Covering a molecule with small reduced density matrices: 4 electrons in 5 orbitals of the singlet C[C]N=C=O with its C2–N bond stretched to 1.80 Å

The singlet C₃H₃NO (SMILES C[C]N=C=O, with its heavy atoms numbered from the left), with its C2–N bond stretched from 1.31 to 1.80 Å. Bond lengths in Å: C1–C2 1.48; N–C4 1.20. We keep 4 electrons in 5 localized RHF/6-31G* orbitals, and freeze the other 32. Filled in the mean field: 1 = σ(C1–C2), 2 = σ(C2–N–C4). Empty: 3 = p(C2), 4 = σ*(C2–N), 5 = σ*(C1–C2).

H = Σ h_pq E_pq + ½ Σ (pq|rs)(E_pq E_rs − δ_qr E_ps), where E_pq = a_p†a_q + b_p†b_q, and a and b annihilate up and down electrons. Our bounds are for this finite model, defined by these rounded integrals, with h_pq = h_qp, (pq|rs) = (qp|rs) = (rs|pq) and all others zero. All energies are in millihartree.
h11 = −2175, h22 = −1722, h33 = −1532, h44 = −1453, h55 = −1128, h12 = −58, h14 = −36, h15 = 120, h24 = −75, h25 = 18, h45 = 86
(11|11) = 740, (11|22) = 290, (11|33) = 496, (11|44) = 461, (11|55) = 647, (22|22) = 561, (22|33) = 340, (22|44) = 473, (22|55) = 286, (33|33) = 585, (33|44) = 510, (33|55) = 479, (44|44) = 599, (44|55) = 449, (55|55) = 622
(12|12) = 6, (13|13) = 34, (14|14) = 27, (15|15) = 151, (23|23) = 8, (24|24) = 109, (25|25) = 6, (34|34) = 30, (35|35) = 31, (45|45) = 28
(11|12) = 2, (11|14) = −3, (11|15) = −19, (11|24) = 88, (11|25) = −18, (11|45) = 1, (22|12) = 8, (22|14) = 22, (22|15) = −53, (22|24) = −88, (22|25) = 8, (22|45) = −20, (33|12) = 6, (33|14) = 1, (33|15) = −111, (33|24) = 90, (33|25) = −4, (33|45) = 8, (44|12) = 11, (44|14) = 13, (44|15) = −109, (44|24) = 39, (44|45) = −6, (55|12) = 1, (55|14) = −2, (55|24) = 84, (55|25) = −15, (55|45) = 5
(12|14) = 12, (12|15) = −9, (12|24) = 5, (12|25) = −5, (12|45) = −11, (13|23) = 5, (13|34) = 9, (13|35) = −30, (14|15) = −4, (14|24) = −1, (14|25) = −9, (14|45) = −26, (15|24) = −32, (15|25) = −1, (23|34) = 13, (23|35) = −4, (24|25) = −8, (24|45) = 8, (25|45) = 10, (34|35) = −7

We want to raise a lower bound on the energy E of the lowest singlet by treating small clusters of orbitals exactly. Which clusters should they be, and how much does it matter that they agree where they overlap? The variational 2-RDM (two-electron reduced density matrix) lower bound, or bootstrap, is a semidefinite program. Its unknowns are the one- and two-body moments (expectation values), and it minimizes ⟨H⟩ under conditions that the true state meets. The moments that it finds, the minimizer, need not be those of any state. They can be taken real, and averaged over spin rotations and the changes of orbitals' signs that leave H unchanged. We start with the sum rules ⟨N⟩ = 4, ⟨E_pq N⟩ = 4⟨E_pq⟩ and ⟨S²⟩ = 0, and with ⟨O†O⟩ ≥ 0 for every O that removes two electrons (the P condition), adds two (Q) or moves one (G). At each step we try several further conditions, and keep the cheapest that gains at least nine tenths as much as the best.

For orbital 1, say, α1 = a1†a1, β1 = b1†b1, α1′ = 1 − α1, n1 = E11, m1 = 2 − n1, S1 is its spin, and z1, s1 and d1 project on zero, single and double occupation. A configuration lists the number of electrons in each orbital. The upper bound comes from a truncated configuration-interaction (CI) trial state, here CI in the configurations 22000, 20020, 02002, 11011, 21010, 02200, 02020, 20011, 00022, 10021, 11200 and 02011, at −5369.695. Its main configurations, with their weights rounded down, are 22000 98.3%, 20020 0.85%, 02002 0.56%, 11011 0.10%, 21010 0.07%, 02200 0.05%. We build several such states with the help of full CI, which is affordable here, and pick one with a small error. Full CI also guides the search, by showing how much is left to gain. Numbers are computed in floating point unless they are called proved. Proved bounds are rounded outwards. Unproved energies and gains can be off by 1 in their last digit, as we round them so that they add up. Working uses the printed numbers, an expectation value given without working uses the unrounded moments, and a 0 may be a small number rounded.

Step 1. P, Q and G give −5370.835, which leaves a gap of 1.140. We show a few of the moments, rounded, in units of 10⁻⁵. We mostly pick ones that differ a lot from the trial state's, or that a test below depends on.
moment | meaning | trial state | minimizer
z1 | σ(C1–C2) empty | 639 | 692
m1m2 | holes in σ(C1–C2) times holes in σ(C2–N–C4) | 134 | 620
m2n5 | holes in σ(C2–N–C4) times electrons in σ*(C1–C2) | 161 | 518
S1·S2 | spin correlation of σ(C1–C2) and σ(C2–N–C4) | −49 | −48
S1·S4 | spin correlation of σ(C1–C2) and σ*(C2–N) | 25 | 44
E42² | a pair from σ(C2–N–C4) to σ*(C2–N) | −18471 | −18999
E41E52 | electrons from σ(C1–C2) to σ*(C2–N) and from σ(C2–N–C4) to σ*(C1–C2) | −280 | 1687
Against the trial state, the minimizer changes the terms of H that move no electrons by +1.56. Among the others, it saves most on moving two electrons from σ(C1–C2) and σ(C2–N–C4) to σ*(C2–N) and σ*(C1–C2) (−0.66), then a pair from σ(C2–N–C4) to σ*(C2–N) (−0.57), then a pair from σ(C1–C2) to σ*(C1–C2) (−0.54).
With K = n3 + n4 + n5 electrons excited, ⟨K(K − 1)⟩/⟨K⟩ would be 1 for double excitations alone. It is 1.00 in the trial state and 1.27 in the minimizer, whose excitations come in larger bunches.

Erdahl's T1 condition is ⟨O†O + OO†⟩ ≥ 0 for any sum O of products of three annihilators. The three-body terms cancel. T2 is like T1, but for products of a creator followed by two annihilators. The negative eigenvalues of the whole T1 matrix, over spin orbitals, add up to −1315 in those units, with most weight on products of the orbitals 124 (16%), 125 (14%), 245 (13%) and 145 (11%). Those of T2 add up to −8756, led by 5†24 (7%), 4†24 (6%), 1†24 (6%) and 2†15 (6%).

To find the numbered tests, we scan thousands of simple inequalities at the minimizer, and pick a few that it breaks, favouring short ones with a large estimated gain.

(1) W = 2 S1·S5 + S1·S2 vanishes unless σ(C1–C2) has an unpaired electron. If only orbital 5 has one too, W ≥ −3/2, and if only 2 has, W ≥ −¾. If both have, W is ¾ in the quartet and −¾ ± ½√3 in the doublets. So, rounding down, W ≥ −(13/8) s1.
⟨(13/8) s1 + 2 S1·S5 + S1·S2⟩ = (13/8)(68) + 2(−54) + (−48) = −45.5, which is impossible. The trial state gives 12.6.

(2) The spin of σ*(C2–N) can couple to σ(C1–C2) only while that holds one electron, and S1·S4 is −¾ in a singlet and ¼ in a triplet. So S1·S4 ≤ ¼ s1.
⟨¼ s1 − S1·S4⟩ = ¼(68) − 44 = −27, which is impossible. The trial state gives 2.2.

We can ask that a few orbitals have a positive reduced density matrix, with only the electron numbers and spins that the other orbitals can complete. Its higher moments are new unknowns, shared with any other condition on those orbitals.
A condition's cost is its number of Lagrange multipliers: one for an equation or inequality, and r(r + 1)/2 for each spin block with r rows, which makes 1000 for P, Q and G. Its least eigenvalue is that of its matrix at the current minimizer, in the moments' units, with a row for each distinct product of operators. Its gain is the rise in the bound when we add it and solve again. A density matrix has a row for each allowed state. Higher moments are chosen to make the least eigenvalue as large as possible, even where kept conditions share them.
We rank the small sets of orbitals by an estimate of their gain, and try the leading ones and a few others.
condition | cost | least eigenvalue | gain
density matrix of {1,4} | 15 | −15 | 0.055
density matrix of {1,2,4} | 91 | −11 | 0.547
density matrix of {1,2,5} | 91 | −6.9 | 0.406
density matrix of {1,4,5} | 91 | −8.5 | 0.342
density matrix of {2,4,5} | 91 | −9.9 | 0.541
We keep the density matrix of {1,2,4}, and the gap falls to 0.593.

T2′ extends T2 by letting each of its two squares add its own single annihilators, on any of the same orbitals, to O. Braces limit O to some orbitals. Doublet or quartet limits O to that spin.
How much of that density matrix was needed? Each of these follows from it, and is tried in its place.
condition | cost | least eigenvalue | gain | part of its gain
T1 on {1,2,4} | 37 | −27 | 0.076 | 14%
quartet T2 on {1,2,4} | 45 | −45 | 0.127 | 23%
density matrices of {1,2}, {1,4} and {2,4} | 45 | −15 | 0.057 | 10%
T2′ on {1,2,4} | 606 | −77 | 0.261 | 48%
T1 on {1,2,4} plus T2′ on {1,2,4} | 643 | – | 0.277 | 51%

Step 2.
moment | meaning | trial state | minimizer
d3 | p(C2) doubly occupied | 55 | 81
m1m2 | holes in σ(C1–C2) times holes in σ(C2–N–C4) | 134 | 470
m2n5 | holes in σ(C2–N–C4) times electrons in σ*(C1–C2) | 161 | 446
S2·S3 | spin correlation of σ(C2–N–C4) and p(C2) | 0 | −17
E41E52 | electrons from σ(C1–C2) to σ*(C2–N) and from σ(C2–N–C4) to σ*(C1–C2) | −280 | 1349
⟨K(K − 1)⟩/⟨K⟩ is 1.18, against 1.00 in the trial state.

(3) The spin of p(C2) can't pair fully with σ(C2–N–C4) and σ*(C2–N) at once. They have spin j ≤ 1, and its product with a spin ½ is at least −(j + 1)/2. So S3·(S2 + S4) ≥ −s3.
⟨s3 + S2·S3 + S3·S4⟩ = 11 + (−17) + (−1) = −7, which is impossible. The trial state gives 0.

(4) X = β2′ + α3 − β3 takes integer values, so X(X − 1) ≥ 0.
⟨½X(X − 1)⟩ = ⟨β3 + β2′α3 − β2′β3 − α3β3⟩ = 86 + 33 − 44 − 81 = −6, which is impossible. The trial state gives 0.

An independent density matrix keeps its higher moments to itself, which matters only if it has two or more orbitals in common with another.
condition | cost | least eigenvalue | gain if independent | gain
density matrix of {2,3} | 15 | −1.5 | – | 0.019
density matrix of {1,2,3} | 91 | −2.6 | 0.080 | 0.081
density matrix of {1,2,5} | 91 | −5.1 | 0.169 | 0.196
density matrix of {1,3,5} | 91 | −2.7 | – | 0.077
density matrix of {1,4,5} | 91 | −3.2 | 0.116 | 0.145
density matrix of {2,3,4} | 91 | −0.89 | 0.021 | 0.054
density matrix of {2,4,5} | 91 | −1.6 | 0.069 | 0.075
We keep the density matrix of {1,2,5}, and the gap falls to 0.397.

Step 3.
moment | meaning | trial state | minimizer
d3 | p(C2) doubly occupied | 55 | 74
m1m2 | holes in σ(C1–C2) times holes in σ(C2–N–C4) | 134 | 317
m2n3 | holes in σ(C2–N–C4) times electrons in p(C2) | 7 | 165
S2·S3 | spin correlation of σ(C2–N–C4) and p(C2) | 0 | −11
E41E52 | electrons from σ(C1–C2) to σ*(C2–N) and from σ(C2–N–C4) to σ*(C1–C2) | −280 | 542

The negative eigenvalues of T1 add up to −383, led by 115 (16%), 124 (15%), 125 (13%) and 245 (12%). Those of T2 add up to −3000, led by 5†23 (6%), 3†15 (6%), 1†24 (5%) and 4†15 (5%).

(5) The spin of p(C2) can't pair fully with σ(C1–C2) and σ(C2–N–C4) at once. They have spin j ≤ 1. So S3·(S1 + S2) ≥ −s3.
⟨s3 + S1·S3 + S2·S3⟩ = 5 + (−2) + (−11) = −8, which is impossible. The trial state gives 0.

condition | cost | least eigenvalue | gain if independent | gain
density matrix of {1,2,3} | 91 | −4.0 | 0.084 | 0.084
density matrix of {1,3,4} | 91 | −1.7 | 0.018 | 0.018
density matrix of {1,3,5} | 91 | −2.0 | 0.052 | 0.058
density matrix of {1,4,5} | 91 | −1.1 | 0.021 | 0.037
density matrix of {2,3,4} | 91 | −1.6 | 0.021 | 0.031
We keep the density matrix of {1,2,3}, and the gap falls to 0.313.

Step 4.
moment | meaning | trial state | minimizer
m1m2 | holes in σ(C1–C2) times holes in σ(C2–N–C4) | 134 | 256
m2n3 | holes in σ(C2–N–C4) times electrons in p(C2) | 7 | 74
m2n5 | holes in σ(C2–N–C4) times electrons in σ*(C1–C2) | 161 | 256
E42² | a pair from σ(C2–N–C4) to σ*(C2–N) | −18471 | −18730
E51² | a pair from σ(C1–C2) to σ*(C1–C2) | −14996 | −15188
Against the trial state, the minimizer changes the terms of H that move no electrons by +0.88. Among the others, it saves most on moving a pair from σ(C1–C2) to σ*(C1–C2) (−0.29), then a pair from σ(C2–N–C4) to σ*(C2–N) (−0.28), then a pair from σ(C2–N–C4) to p(C2) (−0.13).

condition | cost | least eigenvalue | gain if independent | gain
density matrix of {1,3,5} | 91 | −0.24 | 0.002 | 0.003
density matrix of {1,4,5} | 91 | −1.5 | 0.030 | 0.036
density matrix of {2,4,5} | 91 | −0.59 | 0.009 | 0.025
density matrix of {3,4,5} | 91 | −0.35 | – | 0.002
The last addition has cut the gain of the density matrix of {1,3,5} from 0.058 to 0.003. We keep the density matrix of {1,4,5}, and the gap falls to 0.277.

Step 5.
moment | meaning | trial state | minimizer
m2 | holes in σ(C2–N–C4) | 1940 | 2019
m1m2 | holes in σ(C1–C2) times holes in σ(C2–N–C4) | 134 | 236
m2n3 | holes in σ(C2–N–C4) times electrons in p(C2) | 7 | 59
E42² | a pair from σ(C2–N–C4) to σ*(C2–N) | −18471 | −18704
E51² | a pair from σ(C1–C2) to σ*(C1–C2) | −14996 | −15165

The negative eigenvalues of T1 add up to −224, led by 124 (24%), 245 (22%), 125 (16%) and 115 (12%). Those of T2 add up to −1493, led by 4†24 (7%), 4†15 (7%), 1†24 (7%) and 5†24 (7%).

condition | cost | least eigenvalue | gain if independent | gain
density matrix of {1,3,5} | 91 | −0.13 | 0.001 | 0.001
density matrix of {2,3,5} | 91 | −0.26 | 0.000 | 0.000
density matrix of {2,4,5} | 91 | −0.20 | 0.002 | 0.016
We keep the density matrix of {2,4,5}, and the gap falls to 0.261.

These five additions cost 455. Leaving out each addition in turn would lose 0.045, 0.011, 0.073, 0.027 and 0.016. For comparison, P, Q and G would leave 0.240 with the density matrices of all triples at a cost of 910, or 0.215 with all of T1 at a cost of 875, or 0.102 with all of T2′ at a cost of 10455.

For the conditions that we kept, the Lagrange multipliers write H as a constant plus terms with nonnegative expectation values (a sum-of-squares certificate, too long to print). Rounding them and the trial state, checking in exact arithmetic and rounding the result outwards proves −5369.957 ≤ E ≤ −5369.695.
Evaluating the certificate in the trial state shows where the remaining gap is, rounded so as to add up: 0.065 in P, 0.023 in Q, 0.069 in G, 0.030 in the density matrix of {1,2,4}, 0.021 in the density matrix of {1,2,5}, 0.014 in the density matrix of {1,2,3}, 0.020 in the density matrix of {1,4,5} and 0.019 in the density matrix of {2,4,5}. Full CI gives −5369.796, so 0.101 of the gap is the trial state's own error.